Lowest level of a hexomino with repulsive, free and hard walls

· A · ·
B C D E
· F · ·

In the union of these 6 unit squares, a particle has the energy ∫|∇ψ|² + ∮αψ², so that ∂ψ/∂n + αψ = 0 on the boundary. Here α = ∞ (hard, ψ = 0) along the top of B; α = 0 (free, or Neumann) along the bottom of F; and α = 2 on every other wall. Bound the lowest eigenvalue λ, in the continuum. Also bound s = ∫ψ² over the walls with α = 2, for the normalized ground state.

Bounds are rounded outwards (lower ones down, upper ones up). Gaps and the bounds on s come from the printed numbers.

Along a straight run of squares, the energy per unit probability is at least the lowest level of an interval with the same length and end coefficients.

direction | runs | length | α at the ends | level ≥
along x | A, F | 1 | 2, 2 | 2.960
along x | BCDE | 4 | 2, 2 | 0.399
along y | ACF | 3 | 0, 2 | 0.202
along y | B | 1 | 2, ∞ | 5.239
along y | D, E | 1 | 2, 2 | 2.960

No square's two runs are cheaper than C's, so slicing gives λ ≥ 0.601.

From above, try a piecewise bilinear ψ with these corner values:

 ·  4  1  ·  ·
 0  0 14 11  3
 1 15 19 10  4
 · 18 17  ·  ·

Summed over A to F, ∫|∇ψ|² = (592 + 874 + 1186 + 276 + 298 + 40)/6 = 1633/3 and ∫ψ² = (1036 + 964 + 5752 + 6690 + 1912 + 10726)/36 = 6770/9. The integral of ψ² is 3760/3 where α = 2. So λ ≤ 27459/6770 ≤ 4.056.

Hersch's method gives each shared edge its own number p, and adds p∫ψ² over that edge to the energy on one side and −p∫ψ² on the other, which changes nothing in total. Each square then separates into intervals with these Robin coefficients at their ends (α at walls), and λ is at least the lowest square's level. The table gives each interval's two coefficients and its ground state, with rounded constants and coordinates measured within the square, and adds up the exact levels, each rounded down.

square | x ends: ground state | y ends: ground state | level ≥
A | (2, 2): cos(1.72x − 0.86) | (−0.8, 2): sinh(0.536(1−y) + 0.27) | 2.960 − 0.288 = 2.672
B | (2, −1.61): sinh(1.60x + 1.1) | (2, ∞): sin(2.29(1−y)) | −2.545 + 5.239 = 2.694
C | (1.61, 0.61): cos(1.32x − 0.88) | (0.27, 0.8): cos(0.965y − 0.27) | 1.737 + 0.931 = 2.668
D | (−0.61, 0.8): sinh(0.530(1−x) + 0.80) | (2, 2): cos(1.72y − 0.86) | −0.281 + 2.960 = 2.679
E | (−0.8, 2): sinh(0.536(1−x) + 0.27) | (2, 2): cos(1.72y − 0.86) | −0.288 + 2.960 = 2.672
F | (2, 2): cos(1.72x − 0.86) | (0, −0.27): cosh(0.544y) | 2.960 − 0.297 = 2.663

Hence λ ≥ 2.663, set by F. Subdividing tightens this. Each row below uses the optimal p on its grid for the lower bound, and Rayleigh–Ritz with piecewise biquadratic functions for the upper one. Graded parts grow as 1:3:5:… from both ends.

parts per side | numbers p | functions | lower | upper | gap/upper | time
1 | 5 | 36 | 2.671 | 2.857 | 6.5% | 8 ms
2 equal | 34 | 120 | 2.689 | 2.827 | 4.9% | 10 ms
4 graded | 164 | 432 | 2.737 | 2.798 | 2.2% | 30 ms
8 graded | 712 | 1632 | 2.761 | 2.787 | 0.93% | 70 ms
16 graded | 2960 | 6336 | 2.772 | 2.783 | 0.40% | 0.2 s

If α = 2 is changed to β, the old ground state shows that the new level is at most 2.783 + (β − 2)s.

β | lower | upper | hence
1 | 1.821 | 1.834 | s ≤ 0.962
1.8 | 2.610 | 2.625 | s ≤ 0.865
2.2 | 2.915 | 2.931 | s ≥ 0.660
3 | 3.403 | 3.422 | s ≥ 0.620

The best biquadratic trial state has s = 0.764, with 24.0% along the right of F, 22.2% along the left of F, 17.6% along the bottom of DE, 15.8% along the top of DE and 20.4% along the other six.